Five protons and five neutrons in the 0h11/2 shell with an attraction in J = 2 pairs alone: bounds on the lowest I = 0, T = 0 level

Five protons and five neutrons occupy one j = 11/2 orbit, a finite basis of 24 states. In MeV,
H = −n₂,
where n_J counts the pairs of angular momentum J = 0, …, 11 (isospin 1 for even J, 0 for odd). The lowest level thus has as many J = 2 pairs as its quantum numbers permit. Bound E, the lowest of the 24 levels with total spin I = 0 and isospin T = 0.

Bounds are rounded outwards (lower ones down, upper ones up), and the certificate's collected terms down. Gaps and percentages come from the printed numbers.

⟨H⟩ depends only on the mean n_J ≥ 0, so minimizing it under any conditions that every state obeys bounds E from below. There are 10·9/2 = 45 pairs, so E ≥ 45·(−1) = −45. Written as a sum over pairs, T² fixes Y = n₀ + n₂ + n₄ + n₆ + n₈ + n₁₀ at T(T + 1)/2 + 3·10·8/8 = 30. Likewise I² fixes X = 2 n₁ + 6 n₂ + 12 n₃ + 20 n₄ + 30 n₅ + 42 n₆ + 56 n₇ + 72 n₈ + 90 n₉ + 110 n₁₀ + 132 n₁₁ at I(I + 1) + 10·8·j(j + 1) = 2860. These sum rules give −23.27, at n₂ = 605/26, n₁₀ = 175/26 and n₁₁ = 15.

The square of the rank-k multipole operator (k = 2, …, 11) can't be negative. Recoupled into pairs, it is G_k = 10 + 2 Σ R_k(J) n_J ≥ 0, with R_k(J) = −12(−1)^J{11/2 11/2 J; 11/2 11/2 k} (a 6j symbol). The isovector one (k ≥ 1) is G′_k = 30 + 2 (Σ_(J even) − 3 Σ_(J odd)) R_k(J) n_J ≥ 0. The SO(5) quasi-spin Casimir gives n₀ = [(10 − v)(20 − v)/4 + t(t + 1)]/12 at seniority v and reduced isospin t. State counting allows (v, t) = (6, 2), (6, 0), (8, 1) and (10, 0), with n₀ = 5/3, 7/6, 2/3 and 0, so n₀ ≤ 5/3.

Of these 22 inequalities the minimum violates six. Each step imposes the violated one that raises the bound most. Only the closest runners-up are named, and bounds come from the unrounded minima.
1. G₁₁ = 10 − (1352078 n₀ − 1144066 n₁ + 817190 n₂ − 490314 n₃ + 245157 n₄ − 100947 n₅ + 33649 n₆ − 8855 n₇ + 1771 n₈ − 253 n₉ + 23 n₁₀ − n₁₁)/676039 is −18.1 there. Imposing G₁₁ ≥ 0 gives E ≥ −16.20, at n₁ ≈ 5.66, n₂ ≈ 16.20, n₁₀ ≈ 13.80 and n₁₁ ≈ 9.34. In its place, G′₁ (which was −82) would give −16.27, G₈ (which was −14) would give −18.49 and G₃ (which was −9.7) would give −19.95.
2. G′₁₁ = 30 − (1352078 n₀ + 3432198 n₁ + 817190 n₂ + 1470942 n₃ + 245157 n₄ + 302841 n₅ + 33649 n₆ + 26565 n₇ + 1771 n₈ + 759 n₉ + 23 n₁₀ + 3 n₁₁)/676039 is −18.3 there. Imposing G′₁₁ ≥ 0 gives E ≥ −12.41, at n₂ ≈ 12.41, n₃ ≈ 6.09, n₅ ≈ 3.91, n₁₀ ≈ 17.59 and n₁₁ ≈ 5.00. In its place, G₃ (which was −22) would give −12.89, G₈ (which was −7.0) would give −13.91 and G′₄ (which was −9.1) would give −15.42.
3. G₃ = 10 − (6006 n₀ + 4998 n₁ + 3198 n₂ + 1006 n₃ − 1058 n₄ − 2450 n₅ − 2730 n₆ − 1722 n₇ + 294 n₈ + 2358 n₉ + 2574 n₁₀ − 2178 n₁₁)/3003 is −13.5 there. Imposing G₃ ≥ 0 gives E ≥ −12.34, at n₁ ≈ 2.90, n₂ ≈ 12.34, n₅ ≈ 0.618, n₆ ≈ 0.857, n₈ ≈ 16.81 and n₁₁ ≈ 11.48. In its place, G₄ (which was −3.5) would give no gain.
4. G₈ = 10 + (92378 n₀ − 646 n₁ − 47158 n₂ + 4522 n₃ + 36499 n₄ − 15485 n₅ − 25365 n₆ + 36411 n₇ − 22287 n₈ + 7681 n₉ − 1463 n₁₀ + 121 n₁₁)/46189 is −11.4 there. Imposing G₈ ≥ 0 gives E ≥ −11.06, at n₁ ≈ 2.94, n₂ ≈ 11.05, n₄ ≈ 3.74, n₆ ≈ 5.64, n₇ ≈ 2.21, n₁₀ ≈ 9.56 and n₁₁ ≈ 9.85. In its place, G′₁ (which was −32) would give −11.70.
5. G′₁ = 30 − (286 n₀ − 834 n₁ + 262 n₂ − 714 n₃ + 206 n₄ − 498 n₅ + 118 n₆ − 186 n₇ − 2 n₈ + 222 n₉ − 154 n₁₀ + 726 n₁₁)/143 is −20.0 there. Imposing G′₁ ≥ 0 gives E ≥ −10.92, at n₁ ≈ 2.25, n₂ ≈ 10.91, n₄ ≈ 0.976, n₆ ≈ 6.89, n₇ ≈ 5.74, n₁₀ ≈ 11.22 and n₁₁ ≈ 7.01. In its place, G′₄ (which was −4.5) would give −10.93.
6. G₅ = 10 − (14586 n₀ + 8466 n₁ − 102 n₂ − 5950 n₃ − 5695 n₄ − 307 n₅ + 4953 n₆ + 4269 n₇ − 2445 n₈ − 5625 n₉ + 4851 n₁₀ − 1089 n₁₁)/7293 is −6.2 there. Imposing G₅ ≥ 0 gives E ≥ −10.63, at n₁ ≈ 1.10, n₂ ≈ 10.63, n₃ ≈ 2.68, n₄ ≈ 1.93, n₆ ≈ 6.06, n₇ ≈ 3.48, n₁₀ ≈ 11.38 and n₁₁ ≈ 7.74. In its place, G′₄ (which was −3.8) would give −10.81.
Now all 22 hold, and G′₁₁ is no longer tight. For a certificate, subtract the conditions with rounded multipliers, collect terms, and give all 45 pairs the lowest coefficient:
H ≥ H − 0.3886 G₁₁ − 0.1916 G₃ − 0.1753 G₈ − 0.02054 G′₁ − 0.04604 G₅ − 0.2813 (Y − 30) − 0.002775 (X − 2860)
≥ 7.7439 + 0.6616 n₀ − 0.4082 n₁ − 0.4083 n₂ − 0.4083 n₃ − 0.4083 n₄ − 0.3123 n₅ − 0.4083 n₆ − 0.4084 n₇ − 0.3925 n₈ − 0.1323 n₉ − 0.4083 n₁₀ − 0.4084 n₁₁
≥ 7.7439 − 45·0.4084 ≥ −10.64. The unrounded certificate, which isn't printed, proves the stronger −10.63.
Leaving out one group at a time, the linear program falls to −15.57 without the odd-rank G_k, to −11.40 without the even-rank G_k and to −11.08 without the G′_k, and can spare seniority.

Trial states in this sector bound E from above. One of greatest G₂, with n_J ≈ 0.72, 0.74, 4.36, 1.62, 5.12, 2.31, 5.76, 2.27, 5.60, 2.92, 8.43, 5.14, gives E ≤ −4.36. The best I = 0, T = 0 vector in 28,160 determinants (79 s), with n_J ≈ 0.45, 0.61, 4.67, 1.54, 5.00, 2.18, 5.49, 2.58, 6.23, 3.38, 8.15, 4.72, gives E ≤ −4.67. The best vector's excess of 5.97 MeV over −10.64 comes from the certificate's terms (multiplier times value in the unrounded state), led by 0.3886·3.85 for G₁₁ (25%), 0.1916·5.76 for G₃ (18%), 0.1753·5.83 for G₈ (17%), 0.2761·3.38 for n₉ (16%) and 1.07·0.453 for n₀ (8%).

For O of the form a†a†a† (T1) or a†a†a (T2), the three-body terms of O†O + OO† ≥ 0 cancel, which leaves 61 matrix conditions on the n_J, of size ≤ 12. Step 6 violates 38, above all T2 at rank 7/2 and isospin 1/2. That one implies −17 n₀ + 24 n₁ − n₂ + 24 n₃ + 28 n₄ − n₅ + 8 n₆ − 20 n₇ + 18 n₈ + 91 n₉ − 23 n₁₀ − 17 n₁₁ ≥ 0, where step 6 has −280, and this cut alone gives −9.89. With all 61, a minimum (uncertified) has n_J ≈ 0.01, 0.84, 7.65, 1.62, 3.87, 1.68, 5.57, 2.52, 2.97, 2.78, 9.92, 5.56.
conditions | E ≥ | gap | time
sum rules | −23.27 | 775% | <1 ms
linear program | −10.63 | 248% | 5 ms
+ T1 | −9.98 | 221% | 40 ms
+ T2 | −7.66 | 125% | 80 ms
Gaps to the upper bound are shares of the 2.40 MeV of binding below −2.27, the mean energy of all T = 0 states. So −7.66 ≤ E ≤ −4.67 MeV, with the lower bound from the T2 row, whose own certificate isn't printed.

Adding ⟨H⟩ ≤ −4.67 and extremizing each n_J encloses its mean in the true lowest state.
J | linear program | + T1, T2
0 | 0.00 to 1.67 | 0.00 to 1.67
1 | 0.00 to 4.51 | 0.00 to 3.07
2 | 4.67 to 10.63 | 4.67 to 7.66
3 | 0.00 to 7.49 | 0.00 to 4.71
4 | 0.00 to 11.94 | 0.71 to 8.64
5 | 0.00 to 9.23 | 0.09 to 5.62
6 | 0.00 to 16.43 | 1.67 to 11.82
7 | 0.00 to 11.52 | 0.24 to 6.90
8 | 0.00 to 21.67 | 1.72 to 15.94
9 | 0.00 to 12.15 | 0.90 to 8.02
10 | 0.00 to 15.13 | 2.34 to 12.20
11 | 0.00 to 8.54 | 0.24 to 6.82
An average state of this isospin has n₂ = 25/11, so the lowest one has at least 2.0 times as many J = 2 pairs.